Order of two Bloch levels at k = (1/2, 1/2, 0) in a body-centred orthorhombic lattice with space group Imm2

A particle in the infinite continuum has H = −∇² + V, with

V = 0.3 C₁ − 0.2 C₂ − 0.4 C₃
C₁ = cos x cos y
C₂ = cos x cos z
C₃ = cos y sin z

The coordinates are the phases bᵢ·r of the conventional cell's reciprocal basis, so ∇² = ∂x² + 1.5∂y² + 2∂z², with energies in units of ħ²b₁²/2m. Reciprocal vectors G = (h, j, l) have integer entries with h + j + l even, and |G|² = h² + 1.5j² + 2l².

At Bloch vector k = (1/2, 1/2, 0), sector A is even under (x, y, z) → (−x, −y, z). Sector B is odd under (−x, −y, z). Bound their lowest levels, E_A and E_B, and Δ = E_B − E_A.

Bounds are rounded outwards (lower ones down, upper ones up). Percentages, and bounds on Δ for this V, come from the printed numbers.

Term by term V ≥ −(0.3×1 + 0.2×1 + 0.4×1) = −0.9, and subdividing the cell proves V ≥ v = −0.748.

Sector A has symmetrized waves of kinetic energy 0.625, 2.625, 2.625, …, of which 14 are needed.

function | kinetic energy t | mean square
f₁ = cos(x/2 + y/2) | 0.625 | 1/2
f₂ = cos(3x/2 − y/2) | 2.625 | 1/2
f₃ = cos(x/2 − y/2) cos z | 2.625 | 1/4
f₄ = cos(x/2 − y/2) sin z | 2.625 | 1/4
f₅ = cos(x/2 − 3y/2) | 3.625 | 1/2
f₆ = cos(3x/2 + y/2) cos z | 4.625 | 1/4
f₇ = cos(3x/2 + y/2) sin z | 4.625 | 1/4
f₈ = cos(3x/2 + 3y/2) | 5.625 | 1/2
f₉ = cos(x/2 + 3y/2) sin z | 5.625 | 1/4
f₁₀ = cos(3x/2 − 3y/2) sin z | 7.625 | 1/4
f₁₁ = cos(x/2 + y/2) cos 2z | 8.625 | 1/4
f₁₂ = cos(x/2 + y/2) sin 2z | 8.625 | 1/4
f₁₃ = cos(3x/2 − y/2) sin 2z | 10.625 | 1/4
f₁₄ = cos(x/2 − 3y/2) cos 2z | 11.625 | 1/4

C₁f₁ = (1/4) f₁ + (1/4) f₂ + (1/4) f₅ + (1/4) f₈
C₂f₁ = (1/2) f₃ + (1/2) f₆
C₃f₁ = (1/2) f₄ + (1/2) f₉
Vf₁ = 0.075 f₁ + 0.075 f₂ − 0.1 f₃ − 0.2 f₄ + 0.075 f₅ − 0.1 f₆ + 0.075 f₈ − 0.2 f₉
C₁f₄ = (1/4) f₄ + (1/4) f₇ + (1/4) f₉ + (1/4) f₁₀
C₂f₄ = (1/4) f₁₂ + (1/4) f₁₃
C₃f₄ = (1/4) f₁ + (1/4) f₅ − (1/4) f₁₁ − (1/4) f₁₄
Vf₄ = −0.1 f₁ + 0.075 f₄ − 0.1 f₅ + 0.075 f₇ + 0.075 f₉ + 0.075 f₁₀ + 0.1 f₁₁ − 0.05 f₁₂ − 0.05 f₁₃ + 0.1 f₁₄

So f₁ has energy θ = 0.625 + 0.075 = 0.7, and squared couplings (after normalization) w₂ = 0.075² = 0.005625, w₃ = 0.1²/2 = 0.005, w₄ = 0.2²/2 = 0.02, w₅ = 0.075² = 0.005625, w₆ = 0.1²/2 = 0.005, w₈ = 0.075² = 0.005625 and w₉ = 0.2²/2 = 0.02. Orthogonal to f₁ and f₄, H ≥ t + v ≥ 2.625 − 0.748 = 1.877. So E = 0.672 is a lower bound if the Schur complement of H − E on f₁ and f₄ is nonnegative. Each other function lowers that by at most the product of its couplings over t + v − E, which leaves 1/2 × [[a, b], [b, c]], with
a = 0.028 − 0.010625/1.205 − 0.005625/2.205 − 0.005/3.205 − 0.025625/4.205 ≥ 0.00897
c = 1.014 − 0.01/2.205 − 0.0028125/3.205 − 0.0028125/4.205 − 0.0028125/6.205 − 0.00625/7.205 − 0.00125/9.205 − 0.005/10.205 ≥ 1.00597
|b| = |−0.1 + 0.0075/2.205 + 0.0075/4.205| ≤ 0.09482
As a > 0 and ac ≥ b², E_A ≥ 0.672. From above, f₁ + u f₄ has energy (0.7 − 0.2 u + 1.35 u²)/(1 + 0.5 u²), and u = 0.1 gives E_A ≤ 0.6901.

Sector B starts at t = 0.625, 2.625, 2.625, …, of which 14 are needed.

function | t | mean square
g₁ = sin(x/2 + y/2) | 0.625 | 1/2
g₂ = sin(3x/2 − y/2) | 2.625 | 1/2
g₃ = sin(x/2 − y/2) sin z | 2.625 | 1/4
g₄ = sin(x/2 − y/2) cos z | 2.625 | 1/4
g₅ = sin(x/2 − 3y/2) | 3.625 | 1/2
g₆ = sin(3x/2 + y/2) sin z | 4.625 | 1/4
g₇ = sin(3x/2 + y/2) cos z | 4.625 | 1/4
g₈ = sin(3x/2 + 3y/2) | 5.625 | 1/2
g₉ = sin(x/2 + 3y/2) sin z | 5.625 | 1/4
g₁₀ = sin(3x/2 − 3y/2) sin z | 7.625 | 1/4
g₁₁ = sin(x/2 + y/2) sin 2z | 8.625 | 1/4
g₁₂ = sin(x/2 + y/2) cos 2z | 8.625 | 1/4
g₁₃ = sin(3x/2 − y/2) sin 2z | 10.625 | 1/4
g₁₄ = sin(x/2 − 3y/2) cos 2z | 11.625 | 1/4

C₁g₁ = −(1/4) g₁ + (1/4) g₂ − (1/4) g₅ + (1/4) g₈
C₂g₁ = −(1/2) g₄ + (1/2) g₇
C₃g₁ = (1/2) g₃ + (1/2) g₉
Vg₁ = −0.075 g₁ + 0.075 g₂ − 0.2 g₃ + 0.1 g₄ − 0.075 g₅ − 0.1 g₇ + 0.075 g₈ − 0.2 g₉
C₁g₃ = −(1/4) g₃ + (1/4) g₆ − (1/4) g₉ + (1/4) g₁₀
C₂g₃ = −(1/4) g₁₁ + (1/4) g₁₃
C₃g₃ = (1/4) g₁ + (1/4) g₅ − (1/4) g₁₂ − (1/4) g₁₄
Vg₃ = −0.1 g₁ − 0.075 g₃ − 0.1 g₅ + 0.075 g₆ − 0.075 g₉ + 0.075 g₁₀ + 0.05 g₁₁ + 0.1 g₁₂ − 0.05 g₁₃ + 0.1 g₁₄

Here θ = 0.625 − 0.075 = 0.55, and w₂ = 0.075² = 0.005625, w₃ = 0.2²/2 = 0.02, w₄ = 0.1²/2 = 0.005, w₅ = 0.075² = 0.005625, w₇ = 0.1²/2 = 0.005, w₈ = 0.075² = 0.005625 and w₉ = 0.2²/2 = 0.02. Keeping g₁ and g₃, with E = 0.5214 below 2.625 − 0.748:
a = 0.0286 − 0.010625/1.3556 − 0.005625/2.3556 − 0.005/3.3556 − 0.025625/4.3556 ≥ 0.011
c = 1.0143 − 0.01/2.3556 − 0.0028125/3.3556 − 0.0028125/4.3556 − 0.0028125/6.3556 − 0.00625/7.3556 − 0.00125/9.3556 − 0.005/10.3556 ≥ 1.00666
|b| = |−0.1 − 0.0075/2.3556 − 0.0075/4.3556| ≤ 0.10491
As a > 0 and ac ≥ b², E_B ≥ 0.5214. From above, g₁ + u g₃ has energy (0.55 − 0.2 u + 1.275 u²)/(1 + 0.5 u²), and u = 0.1 gives E_B ≤ 0.5401.

So far −0.1687 ≤ Δ ≤ −0.1319, which already puts B lower. Now let P project on a sector's n functions of least kinetic energy, listed above or not. Ritz's upper bound ignores the rest. Schur's lower bound keeps the couplings to them, but lowers V to −0.748 among them. Aronszajn's lowers W = V + 0.748 ≥ 0 to WP(PWP)⁻¹PW, and also bounds the second level, which Temple's inequality needs.

sector | n | Ritz (upper) | Schur | Aronszajn | Temple | (upper − best lower)/splitting | time
A | 1 | 0.700 | 0.664 | 0.665 | 0.643 | 23% | 4 ms
A | 4 | 0.6849 | 0.6758 | 0.6760 | 0.6671 | 5.9% | 4 ms
A | 10 | 0.677479 | 0.677417 | 0.677417 | 0.677228 | 0.041% | 5 ms
A | 28 | 0.6774262 | 0.6774232 | 0.6774232 | 0.6774064 | 0.0020% | 6 ms
B | 1 | 0.550 | 0.517 | 0.519 | 0.499 | 20% | 4 ms
B | 4 | 0.535 | 0.523 | 0.523 | 0.514 | 7.9% | 4 ms
B | 10 | 0.525586 | 0.525515 | 0.525516 | 0.525304 | 0.046% | 4 ms
B | 28 | 0.5255235 | 0.5255204 | 0.5255204 | 0.5255031 | 0.0020% | 6 ms

Hence −0.1519058 ≤ Δ ≤ −0.1518997, and B is lower. Among all the levels at this k (uncertified), E_A is band 2 and E_B is band 1.

First-order perturbation theory gives Δ = −0.15. Second order gives 0.7 − 0.030625/2 − 0.005625/3 − 0.005/4 − 0.025625/5 ≈ 0.676438 for A, which is provably too low, by about 0.65% of |Δ|. For B it gives 0.55 − 0.030625/2 − 0.005625/3 − 0.005/4 − 0.025625/5 ≈ 0.526438, which is provably too high, by about 0.60% of |Δ|.

By Hellmann–Feynman, ⟨C⟩ is a level's slope in that term's amplitude. The means in the converged states are uncertified, and the last column is proved.

term | mean in f₁ | in state A | in g₁ | in state B | Δ without the term
C₁ | 1/4 | 0.21 | −1/4 | −0.29 | [−0.000001, 0.000001]
C₂ | 0 | 0.03 | 0 | 0.04 | [−0.152, −0.151]
C₃ | 0 | 0.07 | 0 | 0.07 | [−0.151, −0.150]